The monomer–dimer gas on the cubic net of linked octahedra with two types of bond

The infinite cubic net of linked octahedra has sites A to F in each cell (r₁,r₂,r₃). With a bare letter meaning cell 0, the bonds of type 1 are the translates of A–B, A–C, A–D, A–E, B–C, B–D, B–F, C–E, C–F, D–E, D–F and E–F; those of type 2 are the translates of A–F(0,0,−1), B–E(0,−1,0) and C–D(−1,0,0). Dimers cover bonds, no two sharing a site, with activity 2z on type 1 and z on type 2, where z = 1/2. Bound the pressure p = lim (ln Z)/N per site.

Bounds are rounded outwards (lower ones down, upper ones up). Gaps and percentages come from the printed numbers.

By Heilmann–Lieb the matching polynomial's roots are real, with squares x ≤ 4×8 = 32, as a path continues along bonds of total weight at most 8. So p is the mean of g(x) = ½ ln(1 + (1/2)x), whose derivatives alternate in sign. By Godsil, ⟨xᵏ⟩ counts closed walks of length 2k on the tree of self-avoiding paths, each outward step weighted by its activity over z.

From any site, the paths of 1, 2, … steps weigh 9, 64, 392, 2160, 11040, and the closed walks of 2, 4, … steps 9, 9² + 4×2×7 + 8 = 145, 9³ + 2×9×64 + 4×2×7² + 8² + 392 = 2729, then 54977 and 1148969.
With eight rings of 3 bonds per cell, of total weight 64, the mean first departs from that on the tree of all non-reversing paths at k = 3: 2793 − 6×64/6 = 2729.

For k = 0, 1, …, the moments mₖ = ⟨xᵏ⟩ begin 1, 9, 145, 2729, 54977, 1148969, 24577041, 534533001. The means of (32 − x)xᵏ begin 23, 143, 1911, 32351, 610295, 12189967.

A Gauss, Radau or Lobatto rule replaces the spectrum by a few weighted nodes with the same moments up to order K, fixing none, one or both ends of x's range as nodes. The others are the roots of a polynomial that is orthogonal under the weight which vanishes at those ends. The rule integrates a Hermite interpolant of g, whose remainder has one sign, so rules with a node at 0 give lower bounds and the others upper bounds.
K = 1: Lobatto gives (23/32) g(0) + (9/32) g(32), so p ≥ 0.398.
   Gauss gives g(9), so p ≤ 0.853.
K = 2: Radau gives (64/145) g(0) + (81/145) g(145/9), so p ≥ 0.615.
   Radau gives (529/593) g(143/23) + (64/593) g(32) ≈ 0.6303 + 0.1529, so p ≤ 0.784.
K = 3: Lobatto gives (113/294) g(0) + 0.5742 g(147/11) + (17/410) g(32) ≈ 0 + 0.585 + 0.059, so p ≥ 0.644.
   Gauss, from the roots of 4x² − 89x + 221, gives 0.6284 g((89 − √4385)/8) + 0.37164 g((89 + √4385)/8) ≈ 0.2782 + 0.4405, so p ≤ 0.719.
K = 4: Radau, from the roots of 221x² − 6193x + 32764, gives 0.2769 g(0) + 0.4432 g(7.079) + 0.27993 g(20.944) ≈ 0 + 0.3352 + 0.3415, so p ≥ 0.676.
   Radau, from the roots of 1469x² − 29425x + 60892, gives 0.5797 g(2.344) + 0.4057 g(17.69) + 0.01455 g(32) ≈ 0.225 + 0.464 + 0.021, so p ≤ 0.710.
K = 5: Lobatto, from the roots of 60892x² − 1590589x + 7480409, gives 0.2547 g(0) + 0.4299 g(6.152) + 0.3107 g(19.97) + 0.004724 g(32) ≈ 0 + 0.302 + 0.372 + 0.007, so p ≥ 0.681.
   Gauss, from the roots of 567x³ − 19127x² + 156109x − 178909, gives 0.4492 g(1.365) + 0.3229 g(10.64) + 0.2279 g(21.73) ≈ 0.117 + 0.298 + 0.282, so p ≤ 0.697.
K = 6: Radau, from the roots of 178909x³ − 7326717x² + 85448047x − 247915135, gives 0.2138 g(0) + 0.37004 g(4.3541) + 0.23576 g(14.225) + 0.18035 g(22.373) ≈ 0 + 0.21387 + 0.24677 + 0.22547, so p ≥ 0.6861.
   Radau, from the roots of 3809987x³ − 119940515x² + 877032049x − 846354273, gives 0.4132 g(1.135) + 0.3268 g(9.303) + 0.2582 g(21.04) + 0.001813 g(32) ≈ 0.0929 + 0.2830 + 0.3155 + 0.0026, so p ≤ 0.6940.

Gaps are relative to the last row's midpoint, p ≈ 0.690, and some odd K are skipped.
K | p ≥ | p ≤ | gap/p
6 | 0.6861 | 0.6940 | 1.1%
7 | 0.6872 | 0.6912 | 0.58%
8 | 0.6890 | 0.6909 | 0.28%
10 | 0.68972 | 0.69022 | 0.072%
12 | 0.68989 | 0.69003 | 0.020%
These rules and 12 exact moments took 0.7 s. The Mayer series begins 9/4 − 145/16 + 2729/48 − 54977/128 ≈ −379.5, with growing terms. At K = 8, knowing only x ≤ 64 gives p ≤ 0.6911, and having no ceiling p ≤ 0.6912, which multiply the gap by 1.1 and 1.2.

The covered share of the sites is ρ = ⟨zx/(1 + zx)⟩. Its derivatives in x alternate too, and the rules without the top node are Padé approximants. These are the first few.
ρ ≤ 9z/(1 + 9z) ≤ 0.8182
ρ ≥ 81z/(9 + 145z) ≥ 0.4969
ρ ≤ (36z + 221z²)/(4 + 89z + 221z²) ≤ 0.7061
ρ ≥ (1989z + 23692z²)/(221 + 6193z + 32764z²) ≥ 0.6010
ρ ≤ (5103z + 89928z² + 178909z³)/(567 + 19127z + 156109z² + 178909z³) ≤ 0.6627
K = 12 gives 0.64098 ≤ ρ ≤ 0.64192. The Bethe approximation, which ignores rings, gives p ≈ 0.6947, and that lies 0.68% of p above the upper bound.